Exactly solvable pieces for the spin-1/2 Heisenberg model on the pendant-spin maple-leaf lattice, J = (1/2, −1/4, 1, 1/3)

Spins 1/2 sit on the infinite maple-leaf lattice with one extra site hanging from every site. Its 2D cell has twelve sites (A1 to A6, B1 to B6), and A6(0,−1) is A6 shifted by (0,−1) cells. Each cell's 21 bonds form four symmetry classes:
class 1, J₁ = 1/2: A1–A2, A1–A5, A2–A5, A3–A4, A3–A6, A4–A6 (making triangles)
class 2, J₂ = −1/4: A1–A6(0,−1), A2–A3, A4–A5(−1,0) (making dimers)
class 3, J₃ = 1: A1–A3(0,−1), A1–A4(1,0), A2–A4, A2–A6(0,−1), A3–A5, A5–A6(1,0) (making hexagons)
class 4, J₄ = 1/3: A1–B1, A2–B4, A3–B5, A4–B3, A5–B6, A6–B2 (to the pendant sites, making dimers)
H = Σ J Sᵢ·Sⱼ counts each bond once, with ħ = 1. Bound the ground-state energy per site, e.

Decimal bounds are rounded outwards (lower ones down, upper ones up). Gaps and percentages come from the printed numbers.

Let cₖ be the mean of ⟨S·S⟩ over class k. The classes have 1/2, 1/4, 1/2 and 1/2 bonds per site, so e = (1/4)c₁ − (1/16)c₂ + (1/2)c₃ + (1/6)c₄. An operator inequality on a small piece, averaged over its symmetry copies, constrains c₁, c₂, c₃ and c₄ in any state. Minimizing e under such constraints gives a lower bound. A piece's sites are numbered as listed, and a sum of spins shares its letter with its quantum number.

Single bonds allow −3/4 ≤ c₁, c₂, c₃, c₄ ≤ 1/4, so e ≥ −45/64, with the optimum c = (−3/4, 1/4, −3/4, −3/4).

Stars.
(a) On the three-arm star {A1, B1, A3(0,−1), A4(1,0)}, K = S₂+S₃+S₄ and T = S₁+K give S₁·K = (1/2)T(T+1) − (1/2)K(K+1) − 3/8, with minimum −5/4 at (K, T) = (3/2, 1) (next −3/4 at (1/2, 0), then 1/4 at (1/2, 1)). Its bonds 1–3, 1–4 (class 3) and 1–2 (class 4) give 2c₃ + c₄ ≥ −5/4, which the last optimum's −9/4 violates.
(b) On the four-arm star {A1, A2, A5, A3(0,−1), A4(1,0)}, K = S₂+S₃+S₄+S₅ and T = S₁+K give S₁·K = (1/2)T(T+1) − (1/2)K(K+1) − 3/8, with minimum −3/2 at (K, T) = (2, 3/2) (next −1 at (1, 1/2), then 0 at (0, 1/2)). Its bonds 1–2, 1–3 (class 1) and 1–4, 1–5 (class 3) give 2c₁ + 2c₃ ≥ −3/2, which the last optimum's −3 violates.
(c) The four-arm star {A1, A2, B1, A3(0,−1), A4(1,0)} has the levels of (b). Its bonds 1–2 (class 1), 1–4, 1–5 (class 3) and 1–3 (class 4) give c₁ + 2c₃ + c₄ ≥ −3/2, which the last optimum's −3 violates.
By c₂ ≤ 1/4, (a), (b) and (c), e = (1/16)(−c₂) + (1/12)(2c₃ + c₄) + (1/12)(2c₁ + 2c₃) + (1/12)(c₁ + 2c₃ + c₄) ≥ −1/64 − 5/48 − 1/8 − 1/8 = −71/192, now at c = (−1/4, 1/4, −1/2, −1/4).

Simplices gain nothing, as c = (−1/4, 1/4, −1/2, −1/4) still satisfies both inequalities kept for these pieces: c₁ + c₂ + c₃ ≥ −3/4, from equal weights on the triangle {A1, A2, A6(0,−1)}; and 3c₁ ≥ −3/4, from equal weights on the triangle {A1, A2, A5}.

Complete multipartite pieces gain nothing, as c = (−1/4, 1/4, −1/2, −1/4) still satisfies both inequalities kept for these pieces: 2c₁ + c₂ + c₃ ≥ −2, from equal weights on the square {A1, A2, A5, A6(0,−1)} (opposite corners first); and 2c₁ + 2c₃ ≥ −2, from equal weights on the square {A1, A6(1,0), A5, A4(1,0)} (opposite corners first).

Pieces with weighted inner bonds.
(d) On the 5-site piece {A1, A3(0,−1), A4(1,0), A2, A5}, K = S₄+S₅, L = S₂+S₃+K and T = S₁+L give 2S₁·L + S₄·S₅ = T(T+1) − L(L+1) + (1/2)K(K+1) − 3/2, with minimum −11/4 at (K, L, T) = (0, 1, 1/2) and (1, 2, 3/2) (next −7/4 at (1, 1, 1/2)). Its bonds 1–4, 1–5, 4–5 (class 1) and 1–2, 1–3 (class 3), counted with their weights, give 5c₁ + 4c₃ ≥ −11/4, which the last optimum's −13/4 violates.
(e) On the 6-site piece {A1, B1, A3(0,−1), A4(1,0), A2, A5}, K = S₅+S₆, L = S₂+S₃+S₄+K and T = S₁+L give 2S₁·L + S₅·S₆ = T(T+1) − L(L+1) + (1/2)K(K+1) − 3/2, with minimum −13/4 at (K, L, T) = (0, 3/2, 1) and (1, 5/2, 2) (next −9/4 at (0, 1/2, 0) and (1, 3/2, 1)). Its bonds 1–5, 1–6, 5–6 (class 1), 1–3, 1–4 (class 3) and 1–2 (class 4), counted with their weights, give 5c₁ + 4c₃ + 2c₄ ≥ −13/4, which the last optimum's −15/4 violates.
By c₂ ≤ 1/4, (a), (d) and (e), e = (1/16)(−c₂) + (3/20)(2c₃ + c₄) + (1/24)(5c₁ + 4c₃) + (1/120)(5c₁ + 4c₃ + 2c₄) ≥ −1/64 − 3/16 − 11/96 − 13/480 = −331/960, now at c = (−3/20, 1/4, −1/2, −1/4).

Trial states give upper bounds.
Point the spins in a plane, with A1 at 0°, A2 at 120°, A3 at 65°, A4 at 305°, A5 at 240°, A6 at 185°, B1 at 180°, B2 at 5°, B3 at 125°, B4 at 300°, B5 at 245°, B6 at 60°, and turn them by 240° and 240° per cell along the two axes. Then c₁ = (1/4)cos 120°, c₂ = (1/4)cos 55°, c₃ = (1/4)cos 175° and c₄ = (1/4)cos 180°, so e ≤ −0.2064.
Put A4, A5, B1, B2, B4 and B5 down and A1, A2, A3, A6, B3 and B6 up, reversing with each step along the second axis. Then 4 of 6, 1 of 3, 6 of 6 and 6 of 6 bonds are antiparallel, so c = (−1/12, 1/12, −1/4, −1/4) and e ≤ −37/192 < −0.1927.
On each antiparallel bond of class 3 or 4, with i up and j down, now apply exp(−2iθ SˣᵢSʸⱼ), and write s = sin θ, u = cos θ. These gates commute, and a partner of spin S shortens a site's mean spin by u^(2S). Summing 2S over a site's partners gives m = 3 (A1, A2, A3, A4, A5, A6) and 1 (B1, B2, B3, B4, B5, B6). With g = uᵐ⁻¹, a gated bond's ⟨S·S⟩ is multiplied by gᵢgⱼ + s(gᵢ + gⱼ), and any other's by u^(2S) for each partner that its ends don't share:
  c₁ = −(1/12)u⁶
  c₂ = (1/12)u⁶
  c₃ = −(1/4)u⁴ − (1/2)su²
  c₄ = −(1/4)u² − (1/4)s − (1/4)su²
At s = 0.35, c ≈ (−0.0563, 0.0563, −0.3461, −0.3837) and e ≤ −0.2545.
Or isolate the bonds {A1, A3(0,−1)}, {A2, A4} and {A5, A6(1,0)}, repeated in every cell, and leave the other six spins unpolarized. Rotation-averaged ground states make all other bonds vanish. So e ≤ (−3 × 3/4)/12 = −3/16 = −0.1875.

Each row keeps the pieces above it, except in the last column. Gaps run from the exact fractions above to the −0.2545 of the gated state, relative to its magnitude.
pieces added | inequalities kept for these pieces (the strongest for each left side) | e ≥ | gap | e ≥ from these and single bonds
single bonds | 8 | −0.7032 | 176% | −0.7032
stars | 28 | −0.3698 | 45% | −0.3698
simplices | 2 | −0.3698 | 45% | −0.5782
complete multipartite pieces | 2 | −0.3698 | 45% | −0.5782
pieces with weighted inner bonds | 109 | −0.3448 | 35% | −0.3597
The last column also rests on:
  −2c₁ − 2c₂ + c₃ ≥ −3/4, from weights 1 (2–3) and −2 (1–2, 1–3) on the triangle {A1, A2, A6(0,−1)}
  2c₁ + c₂ + 4c₃ + 2c₄ ≥ −11/4, from weights 2 (1–2, 1–3, 1–4, 1–5) and 1 (4–5) on the 5-site piece {A1, B1, A3(0,−1), A5, A4(1,0)}
  for simplices, e = (5/16)(−c₂) + (1/4)c₃ + (1/6)c₄ + (1/4)(c₁ + c₂ + c₃) ≥ −5/64 − 3/16 − 1/8 − 3/16 = −37/64
  for complete multipartite pieces, e = (1/16)(−c₂) + (1/4)c₃ + (1/6)c₄ + (1/8)(2c₁ + 2c₃) ≥ −1/64 − 3/16 − 1/8 − 1/4 = −37/64
  for pieces with weighted inner bonds, e = (9/148)(−2c₁ − 2c₂ + c₃) + (47/1776)(5c₁ + 4c₃) + (35/592)(2c₁ + c₂ + 4c₃ + 2c₄) + (43/1776)(5c₁ + 4c₃ + 2c₄) ≥ −27/592 − 517/7104 − 385/2368 − 559/7104 = −2555/7104
Of the inequalities kept in all rows together, 130 aren't printed above, as no bound in the table needs them.

So −0.3448 ≤ e ≤ −0.2545. The gated state leaves slack 0.1937 in c₂ ≤ 1/4, 0.1741 in (a), 1.0841 in (d) and 0.8167 in (e). Multiplied by 1/16, 3/20, 1/24 and 1/120, that is 13%, 29%, 50% and 8% of the gap of 0.0903. With e ≤ −0.2545, single bonds and the lettered inequalities force c₁ ≥ −0.391; c₃ ≤ −0.087.

Varying J₁ alone also uses:
  2c₃ ≥ −1, from equal weights on the two-arm star {A1, A3(0,−1), A4(1,0)}
  3c₁ ≥ −3/4, as above
The bound is then a broken line:
J₁ | optimal c | e ≥
0 to 5/4 | (−3/20, 1/4, −1/2, −1/4) | −59/192 − (3/40)J₁
5/4 to 2 | (−1/4, 1/4, −3/8, −1/4) | −47/192 − (1/8)J₁